Casimir bounds for Cr₁₆ as a polyhedron of 12 triangles and 8 quadrilaterals

All 16 sites are Cr³⁺ (s = 3/2). H = Σ J Sᵢ·Sⱼ over 34 bonds (model values, cm⁻¹):
J = 10 on 1–6, 3–11, 5–6, 5–7, 6–7, 6–8, 7–8, 7–16, 10–11, 10–13, 11–12, 11–13, 12–13, 13–14
J = 8 on the path 1–2–…–5, 1–3, 1–4, 2–8, 2–10, 4–12, 5–12, 5–15, 8–9, 8–10, 9–10, 9–14, 9–16, 12–15, 14–15, 14–16, 15–16
Bound E₀, the lowest of its 4.3×10⁹ energies, by splitting H into solvable pieces.

Bounds, including those in the coupled state's steps, are rounded outwards (lower ones down, upper ones up). Gaps, the slack and its shares come from the printed numbers.

If H is a sum of pieces, E₀ is at least the sum of their lowest eigenvalues. S(A) sums the spins on the sites A, so S(A)² = Σ s(s+1) + 2Σ Sᵢ·Sⱼ. Two such spins of sizes a and b, coupled to c (written a ⊗ b → c), have S(A)·S(B) = [c(c+1) − a(a+1) − b(b+1)]/2. Images are under the 8 symmetries generated by (1 16)(2 9)(3 14)(4 15)(6 7)(11 13), (2 4)(5 8)(9 15)(10 12) and (1 3)(2 4)(5 10)(6 11)(7 13)(8 12)(9 15)(14 16).

Minimizing each bond, E₀ ≥ −20×8×(3/2)×(3/2 + 1) − 14×10×(3/2)×(3/2 + 1) = −1125. That would need S₅·S(4,6,7,12,15) = −5×3.75 = −18.75, below its minimum −12.75.

A star is a site with some of its neighbours. A linear program shares the couplings among stars:
  4 S₅·S(4,6,7,12,15) ≥ −4×(3/2)×(15/2 + 1) = −51; likewise S₈·S(2,6,7,9,10), S₁₀·S(2,8,9,11,13) and S₁₂·S(4,5,11,13,15)
  4 S₁·S(2,3,4,6) ≥ −4×(3/2)×(6 + 1) = −42; likewise S₃·S(1,2,4,11), S₁₄·S(9,13,15,16) and S₁₆·S(7,9,14,15)
  4 S₂·S(1,3,8,10) ≥ −4×(3/2)×(6 + 1) = −42; likewise S₄·S(1,3,5,12), S₉·S(8,10,14,16) and S₁₅·S(5,12,14,16)
  5 S₆·S(1,5,7,8) ≥ −5×(3/2)×(6 + 1) = −52.5; likewise S₇·S(5,6,8,16), S₁₁·S(3,10,12,13) and S₁₃·S(10,11,12,14)
  S₆·S(1,5,8) ≥ −(3/2)×(9/2 + 1) = −8.25; likewise S₇·S(5,8,16), S₁₁·S(3,10,12) and S₁₃·S(10,12,14)
Pairs in several pieces get their full J: 2×4 = 8 on 1–2, 1–3, 2–8, 5–12; 5 + 4 + 1 = 10 on 1–6, 5–6; 2×5 = 10 on 6–7 (and pairs equivalent by symmetry). So E₀ ≥ −4×51 − 4×42 − 4×42 − 4×52.5 − 4×8.25 = −783. No weights do better: ⟨Sᵢ·Sⱼ⟩ = −3 on 1–2, 5–6; −2.25 on 1–3, 1–6, 2–8, 5–12, 6–7 (and images) obeys all such inequalities at this energy. But it makes S(1,2,3)² = 11.25 + 2×(−2×3 − 2.25) = −5.25, below its minimum 0.75.

Adding triangles:
  4 S₂·S(1,3,8,10) ≥ −4×(3/2)×(6 + 1) = −42; likewise S₄·S(1,3,5,12), S₉·S(8,10,14,16) and S₁₅·S(5,12,14,16)
  2 S(1,2,3)² ≥ 2×(1/2)×(3/2) = 1.5; likewise S(1,3,4)², S(9,14,16)² and S(14,15,16)²
  2 S(2,8,10)² ≥ 2×(1/2)×(3/2) = 1.5; likewise S(4,5,12)², S(5,12,15)² and S(8,9,10)²
  2.5 S(5,6,7)² ≥ 2.5×(1/2)×(3/2) = 1.875; likewise S(6,7,8)², S(10,11,13)² and S(11,12,13)²
  5 S₆·S(1,5) ≥ −5×(3/2)×(3 + 1) = −30 [8 images]
Pairs in several pieces get their full J: 2×4 = 8 on 1–2, 1–3, 2–8, 5–12; 2×5 = 10 on 1–6, 5–6, 6–7 (and pairs equivalent by symmetry). Subtract the squares' s(s+1) terms, 78×3.75 = 292.5. So E₀ ≥ −4×42 + 4×1.5 + 4×1.5 + 4×1.875 − 8×30 − 292.5 = −681. Bicliques such as S(1,3)·S(2,4) gain nothing.

S(A)², S(B)² and S(A)·S(B) commute, so mixed pieces are solvable too, bonded or not:
  8 S₂·S(1,3,8,10) + 1.5 S(1,3,8,10)² is least at 3/2 ⊗ 4 → 5/2: 8×(−7.5) + 1.5×20 = −30 [4 images]
  7.5 S₆·S(1,5,7,8) + 1.25 S(1,5,7,8)² is least at 3/2 ⊗ 4 → 5/2: 7.5×(−7.5) + 1.25×20 = −31.25 [4 images]
  −2.5 S₆·S(7,16) + 1.25 S(7,16)² is least at 3/2 ⊗ 1 → 5/2: −2.5×1.5 + 1.25×2 = −1.25 [4 images]
  2 S₁·S₃ ≥ −2×(3/2)×(3/2 + 1) = −7.5; likewise S₁₄·S₁₆
  −5.5 S₁·S₅ ≥ −5.5×(3/2)×(3/2) = −12.375; likewise S₁·S₈, S₃·S₁₀, S₃·S₁₂, S₅·S₁₆, S₈·S₁₆, S₁₀·S₁₄ and S₁₂·S₁₄
  −3 S₁·S₁₀ ≥ −3×(3/2)×(3/2) = −6.75; likewise S₁·S₁₂, S₃·S₅, S₃·S₈, S₅·S₁₄, S₈·S₁₄, S₁₀·S₁₆ and S₁₂·S₁₆
  −5 S₅·S₈ ≥ −5×(3/2)×(3/2) = −11.25; likewise S₁₀·S₁₂
  2 S₅·S₁₂ ≥ −2×(3/2)×(3/2 + 1) = −7.5; likewise S₈·S₁₀
Pairs in several pieces get their full J: 2×3 + 2 = 8 on 1–3, 5–12; 3 + 2.5 − 5.5 = 0 on 1–5; 7.5 + 2.5 = 10 on 1–6, 5–6; 2.5 − 2.5 = 0 on 1–7; 3 − 3 = 0 on 1–10; 2×2.5 − 5 = 0 on 5–8; 2×7.5 − 2×2.5 = 10 on 6–7 (and pairs equivalent by symmetry). Subtract the squares' s(s+1) terms, 54×3.75 = 202.5. So E₀ ≥ −4×30 − 4×31.25 − 4×1.25 − 2×7.5 − 8×12.375 − 8×6.75 − 2×11.25 − 2×7.5 − 202.5 = −658.

Any state's mean energy bounds E₀ from above. A collinear state with 2, 4, 6, 7, 9, 11, 13, 15 down frustrates 1–3, 5–12, 6–7, 8–10, 11–13, 14–16 and gives −12×22.5 − 16×18 + 4×18 + 2×22.5 = −441. In a coupled state Sᵢ acts as gᵢS(A) (projection theorem), with g = 1 at first. Joining A to B adds the energy K times the product S(A)·S(B), where K = Σ J gᵢgⱼ over the bonds between them:
  Align S(1,5,8) to 9/2: g = 1/3.
  Align S(2,4,9,15) to 6: g = 1/4.
  Align S(10,12,14) to 9/2: g = 1/3.
  S(10,12,14) with S₁₃, 9/2 ⊗ 3/2 → 3: product (12 − 24.75 − 3.75)/2 = −8.25, K = 3×10×(1/3) = 10, energy −82.5; g scales by (24.75 − 8.25)/12 = 11/8 and −3/8.
  S₃ with S(10,12,13,14), 3/2 ⊗ 3 → 9/2: product (24.75 − 3.75 − 12)/2 = 4.5, K = 0, energy 0; g scales by (3.75 + 4.5)/24.75 = 1/3 and 2/3.
  S(1,5,8) with S₆, 9/2 ⊗ 3/2 → 3: product (12 − 24.75 − 3.75)/2 = −8.25, K = 3×10×(1/3) = 10, energy −82.5; g scales by (24.75 − 8.25)/12 = 11/8 and −3/8.
  S(1,5,6,8) with S₁₆, 3 ⊗ 3/2 → 9/2: product (24.75 − 12 − 3.75)/2 = 4.5, K = 0, energy 0; g scales by (12 + 4.5)/24.75 = 2/3 and 1/3.
  S(3,10,12,13,14) with S₁₁, 9/2 ⊗ 3/2 → 3: product (12 − 24.75 − 3.75)/2 = −8.25, K = 10×(1/3) + 2×10×(11/36) + 10×(−1/4) = 125/18, energy −1375/24; g scales by (24.75 − 8.25)/12 = 11/8 and −3/8.
  S(2,4,9,15) with S(3,10…14), 6 ⊗ 3 → 3: product (12 − 42 − 12)/2 = −21, K = 2×8×(1/4)×(11/24) + 6×8×(1/4)×(121/288) = 6.875, energy −144.375; g scales by (42 − 21)/12 = 7/4 and −3/4.
  S(2,3,4,9…15) with S₇, 3 ⊗ 3/2 → 9/2: product (24.75 − 12 − 3.75)/2 = 4.5, K = 0, energy 0; g scales by (12 + 4.5)/24.75 = 2/3 and 1/3.
  S(1,5,6,8,16) with S(2,3,4,7,9…15), 9/2 ⊗ 9/2 → 0: product (0 − 24.75 − 24.75)/2 = −24.75, K = 7777/1296, energy < −148.519.
So E₀ ≤ −2×82.5 − 1375/24 − 144.375 − 148.519 < −515.18, with S = 0.

method | certified E₀ | relative gap to −538.47
34 bonds | ≥ −1125.00 | 109%
+ 236 stars | ≥ −783.00 | 45%
+ 12 triangles | ≥ −681.00 | 26%
+ 14 bicliques | ≥ −681.00 | 26%
34 pieces as above | ≥ −658.00 | 22%
best mixed pieces found on pairs, ≤ 6 connected sites, stars or bicliques (0.4 s) | ≥ −582.86 | 8.2%
SDP, ⟨O†O⟩ ≥ 0 for O linear in the spins (26 moments, <0.1 s) | ≥ −735.01 | 36%
SDP, O quadratic (1084 moments, 2 s) | ≥ −543.31 | 0.90%
collinear | ≤ −441.00 | 18%
coupled | ≤ −515.18 | 4.3%
matrix-product state (80 multiplets kept, S = 0, 5 s) | ≤ −538.47 | 0

Uncertified ⟨Sᵢ·Sⱼ⟩, averaged over images, in the matrix-product state (coupled state in brackets): −2.44 (−2.31) on 1–2, 1.64 (1.73) on 1–3, −2.94 (−2.75) on 1–6, −2.37 (−2.21) on 2–8, −2.52 (−2.64) on 5–6, 1.72 (1.59) on 5–12, 1.70 (2.06) on 6–7. The last split's slack, −538.47 + 658 = 119.53, divides among its pieces by how far their means in that state (from unrounded correlations) exceed their minima:
piece | mean | minimum | share with images
8 S₂·S(1,3,8,10) + 1.5 S(1,3,8,10)² | −22.2 | −30 | 26%
2 S₅·S₁₂ | 3.4 | −7.5 | 18%
2 S₁·S₃ | 3.3 | −7.5 | 18%
−3 S₁·S₁₀ | −5.0 | −6.75 | 12%
−2.5 S₆·S(7,16) + 1.25 S(7,16)² | 1.6 | −1.25 | 10%
−5.5 S₁·S₅ | −11.1 | −12.375 | 9%
7.5 S₆·S(1,5,7,8) + 1.25 S(1,5,7,8)² | −29.1 | −31.25 | 7%
−5 S₅·S₈ | −10.77 | −11.25 | 1%
Rounding makes the shares total 101%.